The transverse-field Ising model on a polyhedron of 10 triangles and 1 quadrilateral, at Γ = 2

With Pauli matrices on 8 sites, H = C − Γ Σ Xᵢ and C = Σ J ZᵢZⱼ over 17 bonds:
J = −1 on the path 1–2–…–8, 1–6, 1–8, 2–4, 2–6, 3–5, 3–6, 4–7, 4–8, 5–7, 6–8
Bound the lowest energy E₀.

Bounds are rounded outwards (lower ones down, upper ones up), and the values g(b) are rounded down before they are summed. Errors come from the printed bounds.

C is least, −17, in 2 configurations, such as all up. So −17 − 8×2 = −33 ≤ E₀ ≤ −17. Give each site half of its bonds' energy, of size at most ½Σ|J|. Xᵢ anticommutes with that, so E₀ ≥ −√(2² + 1.5²) − 5×√(2² + 2²) − √(2² + 2.5²) − √(2² + 3²) ≥ −23.450.

No off-diagonal element is positive, so E₀ ≥ min Hψ/ψ over configurations, for any ψ > 0 (Barta). Take ψ = r^(C/2) with r = 0.778. If flipping site i raises C by 2bᵢ, then Hψ/ψ = Σ g(bᵢ) with g(b) = −b/2 − 2×0.778ᵇ, which is at least −3.444 at b = 6, −3.071 at 5, −2.733 at 4, −2.442 at 3, −2.211 at 2, −2.056 at 1, −2 at 0, −2.071 at −1, −2.305 at −2, −2.748 at −3, −3.459 at −4, −4.517 at −5, −6.019 at −6. The worst configuration at each value of C:
C | configurations | down spins of the worst | Hψ/ψ
−17 | 2 | {} | g(6) + g(5) + 5g(4) + g(3) ≥ −22.622
−11 | 2 | {1} | g(5) + 4g(4) + 2g(2) + g(−3) ≥ −21.173
−9 | 10 | {2} | 4g(4) + g(3) + g(2) + g(1) + g(−4) ≥ −21.1
−7 | 6 | {4} | g(6) + g(3) + 5g(2) + g(−5) ≥ −21.458
−5 | 10 | {6} | g(5) + 5g(2) + g(1) + g(−6) ≥ −22.201
−3 | 42 | {1,3} | g(4) + g(3) + 3g(2) + g(0) + g(−3) + g(−4) ≥ −20.015
−1 | 48 | {1,4} | g(4) + 3g(2) + 2g(0) + g(−3) + g(−5) ≥ −20.631
1 | 50 | {1,2,5} | 2g(2) + g(1) + 2g(0) + g(−1) + g(−2) + g(−4) ≥ −18.313
3 | 46 | {1,3,4,5,6} | 2g(2) + g(0) + 2g(−1) + 2g(−2) + g(−4) ≥ −18.633
5 | 28 | {4,6} | g(1) + 5g(0) + g(−5) + g(−6) ≥ −22.592
7 | 12 | {1,4,6} | 3g(0) + g(−1) + 2g(−2) + g(−4) + g(−5) ≥ −20.657
So Barta's bound is E₀ ≥ −22.622.

The eigenvector certifies −21.00587 ≤ E₀ ≤ −21.00586. It has mean X ≈ 0.53, and weight ≈ 0.57 on the 2 minima of C. Optimized Barta and Rayleigh bounds, with sizes counted after symmetry, and errors from that upper end relative to the 4.00586 that it gains below −17:
  log ψ ∝ C (1 parameter): −22.614 (40%) and −20.756 (6.2%)
  a weight per bond (10 parameters): −22.134 (28%) and −20.763 (6.1%)
  + ZᵢZⱼ at distance 2 (18 parameters): −21.479 (12%) and −20.921 (2.1%)
  + any function of each bᵢ (32 parameters): −21.056 (1.3%) and −21.0029 (0.074%)
Minimizing ⟨H⟩ subject only to ⟨O†O⟩ ≥ 0 needs no enumeration. It gives −21.456 (11%; 60 moments) with O spanned by 1 and single Paulis, −21.456 (11%; 147 moments) with bond ZZ too and −21.040 (0.85%; 923 moments, 0.7 s) with all bond strings.

The two simple lower bounds at other fields, each retuned:
Γ | anticommutation ≥ | r | Barta ≥ | E₀ ≤
0.25 | −17.13 | 0.53 | −17.16 | −17.06
1 | −18.84 | 0.676 | −18.59 | −17.97
3 | −29.53 | 0.838 | −28.45 | −26.46
10 | −81.86 | 0.9491 | −81.16 | −80.47